A one-dimensional cluster A₂B₂ with contact forces

The real line holds two bosons A of mass 4 and two bosons B of mass 1. H = Σpᵢ²/2mᵢ + Σgᵢⱼδ(xᵢ − xⱼ) over six pairs (ħ = 1), where g(AA) = 0, g(AB) = −1 and g(BB) = 2. Is A₂B₂ stable, and where is the bottom E of its spectrum?

Decimal bounds, including those on the margin of stability, are rounded outwards (lower ones down, upper ones up). Percentages come from the printed bounds.

A pair of reduced mass μ has the cusp exp(−κ|x|), with κ = −μg: κ(AA) = 0 × 2 = 0, κ(AB) = 1 × 4/5 = 4/5 and κ(BB) = −2 × 1/2 = −1. So AB is bound at −½ × 4/5 × 1 = −2/5.

Hall–Post: the internal kinetic energy is the sum of the pairs' relative ones with weights (mᵢ + mⱼ)/10, and each weight divides that pair's energy. Dropping the BB repulsion leaves E ≥ −4 × (2/5)/(1/2) = −16/5 = −3.2000.

Barta: E is at least the least Hψ/ψ of any positive ψ. The product ψ of the six cusps cancels every δ, and decays in each gap at the rate a = Σκ of the pairs spanning it. With vᵢ = −∂ᵢ ln ψ/mᵢ, the four orderings up to reflection have
ordering | a | v | Hψ/ψ = −Σ½mv² | probability
AABB | 8/5, 16/5, 3/5 | −2/5, −2/5, 13/5, 3/5 | −8/25 − 8/25 − 169/50 − 9/50 = −21/5 | 9/130
ABAB | 8/5, 3/5, 3/5 | −2/5, 1, 0, 3/5 | −8/25 − 1/2 − 9/50 = −1 | 24/65
ABBA | 8/5, 3/5, 8/5 | −2/5, 1, −1, 2/5 | −8/25 − 1/2 − 1/2 − 8/25 = −41/25 | 9/130
BAAB | 3/5, 3/5, 3/5 | −3/5, 0, 0, 3/5 | −9/50 − 9/50 = −9/25 | 32/65
The least value, in AABB, proves E ≥ −21/5 = −4.2000. The probabilities go as 1/Πa, halved for ABBA and BAAB with no separate mirror image, and averaging gives E ≤ −309/325 ≤ −0.9507.

The v need not be a gradient. Squaring ∂ᵢ + mᵢvᵢ proves E ≥ −max Σ½mv² whenever the separation speeds of two neighbours, before and after their exchange, add up to at least −2g: 0 for AA, 2 for AB and −4 for BB. The optimum rounds to this, with v reversed and negated in mirror images.
ordering | v | Σ½mv²
AABB | −0.2, −0.2, 1.63, 0 | 1.48845
ABAB | −0.62, 0.16, 0.33, 0.98 | 1.4796
ABBA | −0.35, 1, −1, 0.35 | 1.49
BAAB | −1.22, 0, 0, 1.22 | 1.4884
In AABB, for instance, AA has 2 × 0 = 0, AB has 1.83 + 0.17 = 2 with ABAB and BB has 2 × (−1.63) = −3.26. Hence E ≥ −1.49.

For an upper bound, let the rate in a gap depend freely on the two groups that it separates: a = 1.8 for A–AB₂, 0.89 for B–A₂B, 2.7 for A₂–B₂ and 1.2 for AB–AB.
ordering | probability | v | Σ½mv² | contacts Σga
AABB | 0.1644 | −0.45, −0.225, 1.81, 0.89 | 2.540 | −2.7 + 1.78 = −0.92
ABAB | 0.3700 | −0.45, 0.6, 0.0775, 0.89 | 0.9931 | −1.8 − 1.2 − 0.89 = −3.89
ABBA | 0.0915 | −0.45, 0.6, −0.6, 0.45 | 1.170 | −1.8 + 2.4 − 1.8 = −1.2
BAAB | 0.3741 | −0.89, −0.0775, 0.0775, 0.89 | 0.8161 | −0.89 − 0.89 = −1.78
The unrounded entries give E ≤ −1.1687, and sums of 3, 8 and 24 such functions, with identical particles told apart and then symmetrized, give −1.2082, −1.2371 and −1.2490 (1.5 s).

Against E ≤ −1.2490, relative gaps are 156% for Hall–Post, 236% for Barta and 19% for the unrounded v, whose bound is −1.4863 (10 ms). Dropping the BB repulsion lowers that to −2.138. Uncertified, the optimum's multipliers (and the trial state) give probability 0.264 (0.373) to ABAB, 0.268 (0.322) to BAAB and 0.376 (0.232) to AABB, the trial state's three likeliest orderings, while ⟨δ⟩ is 0.63 (0.76) for AA, 0.76 (0.73) for AB and 0.04 (0.22) for BB.

The same bound on the fragments gives thresholds of at least −1.0001 for B + A₂B, −4/5 for AB + AB, at least −0.6004 for A + AB₂ and 0 for A₂ + B₂. So A₂B₂ is stable, by at least 0.2489, or about 20% of |E|.